Bottom of the lowest band, from local energies, in a one-dimensional lattice with a centre of inversion

A particle in the infinite continuum has H = −∇² + V, where

V = 2 C₁ − 3 C₂ − 2 C₃
C₁ = cos 2x
C₂ = cos 3x
C₃ = cos 4x

Here x is the position times the lattice's wave number b, and energies are in units of ħ²b²/2m. Bound the least energy E₀, which is measured from V's mean.

Bounds are rounded outwards (lower ones down, upper ones up). Percentages come from the printed numbers.

Term by term V ≥ −(2×1 + 3×1 + 2×1) = −7, and subdividing the cell proves V ≥ v = −4.93. To improve on E₀ ≥ −4.93, write H = (∇ + ∇S)†·(∇ + ∇S) + ε, with S real and periodic. Here ε = V + ∇²S − |∇S|² is the local energy of exp(−S). The first term is nonnegative and annihilates exp(−S), so min ε ≤ E₀ ≤ max ε (Barta).

Build S from C₁, C₂ and C₃. Each symmetrized wave C below has −∇²C = tC, so its coefficient in ∇Cᵢ·∇Cⱼ is that in CᵢCⱼ times (tᵢ + tⱼ − t)/2.

wave | t | size at most
C₁ | 4 | 1
C₂ | 9 | 1
C₃ | 16 | 1
C₄ = cos x | 1 | 1
C₅ = cos 5x | 25 | 1
C₆ = cos 6x | 36 | 1
C₇ = cos 7x | 49 | 1
C₈ = cos 8x | 64 | 1

C₁² = 1/2 + (1/2) C₃, so |∇C₁|² = 2 − 2 C₃
C₁C₂ = (1/2) C₄ + (1/2) C₅, so ∇C₁·∇C₂ = 3 C₄ − 3 C₅
C₁C₃ = (1/2) C₁ + (1/2) C₆, so ∇C₁·∇C₃ = 4 C₁ − 4 C₆
C₂² = 1/2 + (1/2) C₆, so |∇C₂|² = 9/2 − (9/2) C₆
C₂C₃ = (1/2) C₄ + (1/2) C₇, so ∇C₂·∇C₃ = 6 C₄ − 6 C₇
C₃² = 1/2 + (1/2) C₈, so |∇C₃|² = 8 − 8 C₈

For S = s₁C₁ + s₂C₂ + s₃C₃, ε has mean −2 s₁² − 4.5 s₂² − 8 s₃², and its terms include C₁ times 2 − 4 s₁ − 8 s₁s₃, C₂ times −3 − 9 s₂ and C₃ times −2 − 16 s₃ + 2 s₁².

The coefficients 0.5, −1/3 and −0.125 would make ∇²S cancel V. Tuned for a term-by-term estimate, S = 0.24 C₁ − 0.33 C₂ − 0.12 C₃ gives
ε = −0.72045 + 1.2704 C₁ − 0.03 C₂ + 0.0352 C₃ − 0.4752 C₅ + 0.25965 C₆ + 0.4752 C₇ + 0.1152 C₈.
The waves add up to at most 2.661 in size, so E₀ ≥ −3.39.

Tuned for the true minimum, S = 0.43 C₁ − 0.22 C₂ − 0.066 C₃ gives
ε = −0.622448 + 0.50704 C₁ − 1.02 C₂ − 0.5742 C₃ + 0.39336 C₄ − 0.5676 C₅ − 0.00924 C₆ + 0.17424 C₇ + 0.034848 C₈.
At x = 0, ε ≈ −1.68, and subdivision proves −1.69 ≤ ε ≤ 1.6 everywhere.

Since min ε is concave in S, it can be maximized numerically, and then proved by subdivision. The listed waves join S in order of their terms' sizes in the last ε above. The shortfall is measured from the upper end of −1.199171 ≤ E₀ ≤ −1.199170, which Ritz's method and a Schur complement give in 56 fully symmetric functions (the ground state is positive, so it has that symmetry).

waves in S | rounded coefficients of C₁, C₂, C₃ | E₀ ≥ | relative shortfall | time
C₁, C₂ and C₃ | 0.43, −0.22, −0.066 | −1.68 | 40% | 8 ms
+ C₄, C₅ | 0.57, −0.26, −0.069 | −1.32 | 10% | 23 ms
+ C₆, C₇, C₈ | 0.60, −0.27, −0.081 | −1.236 | 3.1% | 18 ms
+ 8 more from the previous row's ε | 0.63, −0.26, −0.083 | −1.19940 | 0.019% | 47 ms

The dual of the first row minimizes the energy over densities subject only to the uncertainty relation ⟨−∇²⟩ ≥ 4 ⟨C₁⟩²/⟨2 − 2 C₃⟩ and those for other mixtures of C₁, C₂ and C₃. These means are uncertified:

mean of | relaxed density | ground state
C₁ | −0.54 | −0.54
C₂ | 0.38 | 0.29
C₃ | 0.20 | 0.16
−∇² | 0.96 | 1.1

Second-order perturbation theory gives −2²×(1/2)/4 − 3²×(1/2)/9 − 2²×(1/2)/16 ≈ −1.125, which is provably too high, by about 6.2% of |E₀|.